Ising model on the centred rectangular lattice, with J₁, J₃, J₄, J₅ and J₆

The infinite centred rectangular lattice consists of the integer points (x, y) with x + y even, with metric R² = x² + 2y². Each site has a spin σ = ±1, and H = Σ J σᵢσⱼ, counting each pair once, with couplings labelled by symmetry class.

class | R² | example | pairs per site
1 | 3 | (0,0) to (1,1) | 2
3 | 8 | (0,0) to (0,2) | 1
4 | 11 | (0,0) to (3,1) | 2
5 | 12 | (0,0) to (2,2) | 2
6 | 16 | (0,0) to (4,0) | 1

Bound the ground-state energy per site, E₀, for (J₁, J₃, J₄, J₅, J₆) = (5, 1, −1, 1, 1), (−10, −2, 11, −7, 5), (4, −1, −1, 1, 1), (−5, −2, −5, 4, 3), (−3, −1, 1, 1, −1), (−12, 2, 2, 2, 1), (3, 1, 3, 3, 2) and (12, −3, 2, 13, −13).

With spatial averages C = ⟨σᵢσⱼ⟩, the energy per site is E = 2J₁C₁ + J₃C₃ + 2J₄C₄ + 2J₅C₅ + J₆C₆. An inequality that holds in every state of a small cluster can be averaged over all the cluster's symmetry images. That makes it a linear constraint on these moments in any configuration, periodic or not. Below, a, b, c, … are the values on a cluster's sites, in order, and brackets give the classes of their pairs. Each step adds a constraint that the last optimum violates, and minimizes E again. The steps were picked from a wider search, with the final certificate known.

For (5, 1, −1, 1, 1), E = 10C₁ + C₃ − 2C₄ + 2C₅ + C₆. Term by term, E ≥ −16 at the moments (C₁, C₃, C₄, C₅, C₆) = (−1, −1, 1, −1, −1).
On the straight row a (0,0), b (1,1), c (2,2) [ab, bc in class 1; ac in 5], ⟨(a+b+c)²⟩ = 3 + 4C₁ + 2C₅ ≥ 1, as the sum is odd, so L₁ = 1 + 2C₁ + C₅ ≥ 0. It was −2 at the last optimum; now linear programming gives E ≥ −12 at (−1, −1, 1, 1, −1).
On the triangle a (1,−1), b (0,0), c (3,1) [ab in 1; bc in 4; ac in 5], (a+b−c)² ≥ 1 gives L₂ = 1 + C₁ − C₄ − C₅ ≥ 0. It was −2; now E ≥ −8 at (−1, −1, −1, 1, −1).
On (0,0), (1,1), (0,2) [ab, bc in 1; ac in 3], (a+b+c)² ≥ 1 gives L₃ = 1 + 2C₁ + C₃ ≥ 0. It was −2; now E ≥ −22/3 at (−1/3, −1/3, 1, −1/3, −1).
On (0,0), (4,0), (1,1) [ac in 1; bc in 4; ab in 6], (a+b−c)² ≥ 1 gives L₄ = 1 − C₁ − C₄ + C₆ ≥ 0. It was −2/3; now E ≥ −7 at (−1/2, 0, 1/2, 0, −1).
The certificate is E + 7 = (7/2)L₁ + (3/2)L₂ + L₃ + (1/2)L₄ + (1/2)(1 + C₆), in which no term is negative. From above, a search of periodic cells suggests σ = −1 only where 3x − y ≡ 0, 2 mod 8 (4-site cell). Per cell 6 of 8, 2 of 4, 2 of 8, 4 of 8 and 4 of 4 pairs are antiparallel, which matches the optimum, so E₀ = −7.
Relative to the ordering energy (a uniformly random configuration’s energy minus this one’s), 7, the gap went 129%, 71%, 14%, 4.8%, 0, and dropping one constraint reopens it to 100% (L₁), 43% (L₂), 14% (L₃) or 4.8% (L₄). For general couplings the multipliers are (J₁ − J₃ − J₄ + 2J₅)/2 on L₁, (J₁ − J₃ − J₄ − 2J₅)/2 on L₂, J₃ on L₃, (J₃ + 2J₅ − J₁ − 3J₄)/2 on L₄ and (J₁ − J₃ + 3J₄ − 2J₅ + 2J₆)/2 on (1 + C₆). Varying J₄ alone, the proof holds for −4/3 ≤ J₄ ≤ −2/3.

For (−10, −2, 11, −7, 5), E = −20C₁ − 2C₃ + 22C₄ − 14C₅ + 5C₆. With L₁ to L₄, E ≥ −63 at (1, 1, −1, 1, −1).
On the sites of L₂, (b+c−a)² ≥ 1 gives L₅ = 1 − C₁ + C₄ − C₅ ≥ 0. It was −2; now E ≥ −35 at (1, 1, −1, −1, −1).
On the sites of L₁, (a−b+c)² ≥ 1 gives L₆ = 1 − 2C₁ + C₅ ≥ 0. It was −2; now E ≥ −31 at (1/3, 1, −1, −1/3, −1).
On the sites of L₄, (a+b+c)² ≥ 1 gives L₇ = 1 + C₁ + C₄ + C₆ ≥ 0. It was −2/3; now E ≥ −28 at (1/2, 1, −1/2, 0, −1).
The certificate is E + 28 = (35/2)L₅ + (7/2)L₆ + (9/2)L₇ + 2(1 − C₃) + (1/2)(1 + C₆). Take σ = −1 only where x ≡ 0, 1, 2, 3 mod 8 (8-site cell). Per cell 4 of 16, 0 of 8, 12 of 16, 8 of 16 and 8 of 8 pairs are antiparallel, which matches the optimum, so E₀ = −28.
Relative to the ordering energy, 28, the gap went 125%, 25%, 11%, 0, and dropping one constraint reopens it to 125% (L₅), 25% (L₆) or 11% (L₇). The simpler choice of σ = −1 only where x ≡ 0, 1, 2 mod 6 (6-site cell) has moments (1/3, 1, −1, −1/3, −1/3), so the certificate's nonzero term is 1 + C₆ = 2/3, and it lies (1/2)·(2/3) = 1/3 above the lower bound.

For (4, −1, −1, 1, 1), E = 8C₁ − C₃ − 2C₄ + 2C₅ + C₆. With L₁ to L₇, E ≥ −7 at (−1/2, 1, 1/2, 0, −1).
The certificate is E + 7 = (7/2)L₁ + (3/2)L₂ + (1/2)L₄ + (1 − C₃) + (1/2)(1 + C₆). Take σ = −1 only where x ≡ 0, 1, 3, 6 mod 8 (8-site cell). Per cell 12 of 16, 0 of 8, 4 of 16, 8 of 16 and 8 of 8 pairs are antiparallel, which matches the optimum, so E₀ = −7.
Relative to the ordering energy, 7, dropping one constraint reopens the gap to 100% (L₁), 43% (L₂) or 4.8% (L₄). For general couplings the multipliers are (J₁ − J₄ + 2J₅)/2 on L₁, (J₁ − J₄ − 2J₅)/2 on L₂, (2J₅ − J₁ − 3J₄)/2 on L₄, −J₃ on (1 − C₃) and (J₁ + 3J₄ − 2J₅ + 2J₆)/2 on (1 + C₆). Varying J₆ alone, the proof holds for J₆ ≥ 1/2. Below 1/2 the structure is beaten by σ = +1 only where x ≡ 0 mod 3 (3-site cell), with moments (−1/3, 1, 1, −1/3, −1/3).

For (−5, −2, −5, 4, 3), E = −10C₁ − 2C₃ − 10C₄ + 8C₅ + 3C₆. With L₁ to L₇, E ≥ −20 at (0, 1, 1, −1, 0).
On the sites of L₂, (a−b+c)² ≥ 1 gives L₈ = 1 − C₁ − C₄ + C₅ ≥ 0. It was −1; now E ≥ −13 at (0, 1, 0, −1, −1).
On (−2,0), (2,0), (0,2) [ac, bc in 5; ab in 6], (a+b+c)² ≥ 1 gives L₉ = 1 + 2C₅ + C₆ ≥ 0. It was −2; now E ≥ −37/3 at (1/3, 1, 1/3, −1/3, −1/3).
The certificate is E + 37/3 = (8/3)L₄ + (22/3)L₈ + (1/3)L₉ + 2(1 − C₃). Take σ = +1 only where x ≡ 0 mod 3 (3-site cell). Per cell 4 of 6, 0 of 3, 0 of 6, 4 of 6 and 2 of 3 pairs are antiparallel, and the moments are (−1/3, 1, 1, −1/3, −1/3), so E₀ = −37/3.
Relative to the ordering energy, 37/3, the gap went 62%, 5.4%, 0, and dropping one constraint reopens it to 38% (L₄), 48% (L₈) or 5.4% (L₉). The simpler choice of σ = +1 everywhere has moments (1, 1, 1, 1, 1), so the certificate's nonzero term is L₉ = 4, and it lies (1/3)·4 = 4/3 above the lower bound.

For (−3, −1, 1, 1, −1), E = −6C₁ − C₃ + 2C₄ + 2C₅ − C₆. With L₁ to L₉, E ≥ −20/3 at (1/3, 1, −1, −1/3, 1).
On the sites of L₄, (b+c−a)² ≥ 1 gives L₁₀ = 1 − C₁ + C₄ − C₆ ≥ 0. It was −4/3; now E ≥ −16/3 at (1/3, 1, −1, −1/3, −1/3).
The certificate is E + 16/3 = (1/3)L₅ + (7/3)L₆ + L₁₀ + (1 − C₃) + (2/3)(1 + C₄). Take σ = −1 only where x ≡ 0, 1, 2 mod 6 (6-site cell). Per cell 4 of 12, 0 of 6, 12 of 12, 8 of 12 and 4 of 6 pairs are antiparallel, which matches the optimum, so E₀ = −16/3.
Relative to the ordering energy, 16/3, the gap went 25%, 0, and dropping one constraint reopens it to 13% (L₅), 50% (L₆) or 25% (L₁₀). As C₁ = 1/3 − (1/3)L₅ − (1/3)L₆ + (1/3)(1 + C₄), any configuration within ε of E₀ has 1/3 − ε ≤ C₁ ≤ 1/3 + (1/2)ε.

For (−12, 2, 2, 2, 1), E = −24C₁ + 2C₃ + 4C₄ + 4C₅ + C₆. With L₁ to L₁₀, E ≥ −17 at (1, −1, 1, 1, 1).
On the sites of L₃, (a−b+c)² ≥ 1 gives L₁₁ = 1 − 2C₁ + C₃ ≥ 0. It was −2; now E ≥ −15 at (1/2, 0, −1/2, 0, −1).
The certificate is E + 15 = 4L₅ + 8L₆ + 2L₁₁ + (1 + C₆). Take σ = −1 only where x − y ≡ 0, 2 mod 8 (4-site cell). Per cell 2 of 8, 2 of 4, 6 of 8, 4 of 8 and 4 of 4 pairs are antiparallel, which matches the optimum, so E₀ = −15.
Relative to the ordering energy, 15, the gap went 13%, 0, and dropping one constraint reopens it to 53% (L₅), 67% (L₆) or 13% (L₁₁). For general couplings the multipliers are (−J₁ − J₃ − 3J₄ − 2J₅)/2 on L₄, (J₄ − J₁ − J₃ − 2J₅)/2 on L₅, (J₄ + 2J₅ − J₁ − J₃)/2 on L₆, J₃ on L₁₁ and (J₁ + J₃ + 3J₄ + 2J₅ + 2J₆)/2 on (1 + C₆). Varying J₆ alone, the proof holds for J₆ ≥ 0. Below 0 the structure is beaten by σ = +1 everywhere, with moments (1, 1, 1, 1, 1).

For (3, 1, 3, 3, 2), E = 6C₁ + C₃ + 6C₄ + 6C₅ + 2C₆. With L₁ to L₁₁, E ≥ −11 at (−1/5, −3/5, −1, −3/5, 1/5).
On the sites of L₂, (a+b+c)² ≥ 1 gives L₁₂ = 1 + C₁ + C₄ + C₅ ≥ 0. It was −4/5; now E ≥ −23/3 at (0, −1, −2/3, −1/3, −1/3).
On (0,0), (3,1), (0,2) [ac in 3; ab, bc in 4], (a+b+c)² ≥ 1 gives L₁₃ = 1 + C₃ + 2C₄ ≥ 0. It was −4/3; now E ≥ −7 at (−1/3, −1/3, −1/3, −1/3, −1/3).
On a (−2,0), b (0,0), c (2,0), d (−1,1), e (1,1), f (0,2), add these lines, whose means follow the arrows:
  2(ad + ce + df + ef) → 8C₁
  2(ae + cd) → 4C₄
  2(af + cf) → 4C₅
  3ac → 3C₆
  2de − (ab + bc) → 0, in a further class 2, with R² = 4
Over 2⁶ states the least sum is −5, so L₁₄ = 5 + 8C₁ + 4C₄ + 4C₅ + 3C₆ ≥ 0. It was −4/3; now E ≥ −13/2 at (−1/4, −1/2, −1/4, −1/2, 0).
The certificate is E + 13/2 = (1/4)L₁ + (7/8)L₉ + (5/2)L₁₂ + L₁₃ + (3/8)L₁₄. Take σ = −1 only where 3x − y ≡ 0, 2, 6, 12 mod 16 (8-site cell). Per cell 10 of 16, 6 of 8, 10 of 16, 12 of 16 and 4 of 8 pairs are antiparallel, which matches the optimum, so E₀ = −13/2.
Relative to the ordering energy, 13/2, the gap went 69%, 18%, 7.7%, 0, and dropping one constraint reopens it to 18% (L₉), 19% (L₁₂), 18% (L₁₃) or 7.7% (L₁₄). Dropping just L₁ costs nothing. As C₄ = −1/4 − (5/8)L₁ − (3/16)L₉ + (3/4)L₁₂ + (1/16)L₁₄, any configuration within ε of E₀ has −1/4 − (5/2)ε ≤ C₄ ≤ −1/4 + (3/10)ε.

For (12, −3, 2, 13, −13), E = 24C₁ − 3C₃ + 4C₄ + 26C₅ − 13C₆. With L₁ to L₁₄, E ≥ −42 at (0, 1, 0, −1, 1).
The certificate is E + 42 = 14L₁ + 4L₁₀ + 3(1 − C₃) + 12(1 + C₅) + 9(1 − C₆). Take σ = −1 only where x ≡ 0, 1 mod 4 (4-site cell). Per cell 4 of 8, 0 of 4, 4 of 8, 8 of 8 and 0 of 4 pairs are antiparallel, which matches the optimum, so E₀ = −42.
Relative to the ordering energy, 42, dropping one constraint reopens the gap to 48% (L₁). Dropping just L₁₀ costs nothing. As C₁ = (1/2)L₁ − (1/2)(1 + C₅), any configuration within ε of E₀ has −(1/24)ε ≤ C₁ ≤ (1/28)ε.

The searches whose results were kept took 0.08 s, with candidate clusters and inequalities already listed.